An organic radical with 10 nuclei, in a field

An electron spin 1/2 has H = 100 Sᶻ + Σ A S·I (model values, MHz) with 1 × ¹³C (I = 1/2, A = 8), 2 × ²H (I = 1, A = 5), 6 × ¹⁹F (I = 1/2, A = −2) and 1 × ²H (I = 1, A = −6). Bound the lowest energy E at M = Sᶻ + Σ Iᶻ = −5, 0 and 3.

Bounds are rounded outwards (lower ones down, upper ones up), and the pieces' minima and the coefficients in Hψ/ψ are rounded down. Gains and percentages come from the printed bounds.

A star of bonds has no sign problem, so by Perron–Frobenius each group's total spin K is maximal in the lowest state, K = (1/2, 2, 3, 1). Give each a piece A S·K + βSᶻ − μm, with m = Sᶻ + Kᶻ. These sum to H − μM if Σβ = 100 + 3μ, and then E ≥ μM + the sum of their minima. Their lower Breit–Rabi levels are −A/4 − μm − ½√(A²(K+½)² + 2Aβm + β²), or AK/2 ± β/2 − μm in the stretched states m = ±(K+½). With μ = 0, β = (48, 52, 0, 0) gives E ≥ −26.332 − 31.418 − 3.000 − 3.000 = −63.75 at every M.

Barta's bound is E ≥ min Hψ/ψ for any ψ > 0, with the off-diagonal elements made negative. View a group as 2K qubits with n up, and take ψ = Π zⁿ. To the diagonal energy, flip-flops add −Σ|A|z(2K − n)/2 with the electron up, and −Σ|A|n/(2z) with it down.

M = −5. The basis state Sᶻ = −1/2, Kᶻ = (1/2, −1, −3, −1) gives E ≤ −(100 + 8×1/2 − 5×1 + 2×3 + 6×1)/2 = −55.5. With μ = −2.7 the minima are:
  A = 8, β = 43, at m = 0: −2 − ½√(8² + 43²) ≥ −23.869
  A = 5, β = 61, at m = −3/2: −1.25 − 4.05 − ½√(12.5² − 915 + 61²) ≥ −32.514
  A = −2, β = −7, at m = −7/2 (stretched): −3 + 3.5 − 9.45 ≥ −8.950
  A = −6, β = −5.1, at m = −3/2 (stretched): −3 + 2.55 − 4.05 ≥ −4.500
So E ≥ −23.869 − 32.514 − 8.950 − 4.500 + 13.5 = −56.333. With z = (11, 5.51, 0.253, 0.504), Hψ/ψ is at least:
  electron up, Σn = 1: −54.642 + 48n₁ + 16.275n₂ − 0.747n₃ − 1.488n₄, least at (0, 0, 0, 1): −56.13
  electron down, Σn = 2: −49 − 4.364n₁ − 2.954n₂ − 2.953n₃ − 2.953n₄, least at (1, 1, 0, 0): −56.318
So E ≥ −56.318 by Barta. Diagonalizing 13 states certifies [−55.93030, −55.93029], with ⟨Kᶻ⟩ ≈ (0.47, −0.98, −3.00, −1.00).

M = 0. The basis state Sᶻ = −1/2, Kᶻ = (1/2, 2, −1, −1) gives E ≤ −(100 + 8×1/2 + 5×2 + 2×1 + 6×1)/2 = −61. With μ = 0.85 the minima are:
  A = 8, β = 36.18, at m = 0: −2 − ½√(8² + 36.18²) ≥ −20.527
  A = 5, β = 37.59, at m = 3/2: −1.25 − 1.275 − ½√(12.5² + 563.85 + 37.59²) ≥ −25.618
  A = −2, β = 25.56, at m = −3/2: 0.5 + 1.275 − ½√(7² + 153.36 + 25.56²) ≥ −12.851
  A = −6, β = 3.22, at m = −1/2: 1.5 + 0.425 − ½√(9² + 19.32 + 3.22²) ≥ −3.336
So E ≥ −20.527 − 25.618 − 12.851 − 3.336 = −62.332. With z = (6.4, 6.4, 6.4, 1.4), Hψ/ψ is at least:
  electron up, Σn = 6: −87.4 + 29.6n₁ + 18.5n₂ + 5.4n₃ + 1.2n₄, least at (0, 0, 4, 2): −63.4
  electron down, Σn = 7: −49 − 4.625n₁ − 2.891n₂ + 0.843n₃ + 0.857n₄, least at (1, 4, 2, 0): −63.503
So E ≥ −63.503 by Barta. Diagonalizing 58 states certifies [−61.45056, −61.45055], with ⟨Kᶻ⟩ ≈ (0.50, 1.99, −1.00, −0.99).

M = 3. The basis state Sᶻ = −1/2, Kᶻ = (1/2, 2, 2, −1) gives E ≤ −(100 + 8×1/2 + 5×2 − 2×2 + 6×1)/2 = −58. With μ = 1.04 the minima are:
  A = 8, β = 33.8, at m = 0: −2 − ½√(8² + 33.8²) ≥ −19.367
  A = 5, β = 34.8, at m = 3/2: −1.25 − 1.56 − ½√(12.5² + 522 + 34.8²) ≥ −24.543
  A = −2, β = 30.2, at m = 1/2: 0.5 − 0.52 − ½√(7² − 60.4 + 30.2²) ≥ −15.026
  A = −6, β = 4.32, at m = −3/2 (stretched): −3 − 2.16 + 1.56 ≥ −3.600
So E ≥ −19.367 − 24.543 − 15.026 − 3.600 + 3.12 = −59.416. With z = (7.47, 9.26, 26.6, 1.47), Hψ/ψ is at least:
  electron up, Σn = 9: −241.9 + 33.88n₁ + 25.65n₂ + 25.6n₃ + 1.41n₄, least at (0, 1, 6, 2): −59.83
  electron down, Σn = 10: −49 − 4.536n₁ − 2.77n₂ + 0.962n₃ + 0.959n₄, least at (1, 4, 3, 2): −59.812
So E ≥ −59.83 by Barta. Diagonalizing 36 states certifies [−58.47050, −58.47049], with ⟨Kᶻ⟩ ≈ (0.50, 2.00, 2.00, −0.99).

Each bound's distance from the upper end of E's enclosure, relative to that end's gain below the basis state. The last two bounds optimize a log ψ that is quadratic in the n's:
M | gain | pieces | Barta | quadratic, lower | quadratic, upper
−5 | 0.43029 | 94% | 90% | −55.93031 (<0.01%) | −55.93029 (<0.01%)
0 | 0.45055 | 196% | 456% | −61.608 (35%) | −61.45030 (0.055%)
3 | 0.47049 | 201% | 289% | −58.556 (18%) | −58.47003 (0.098%)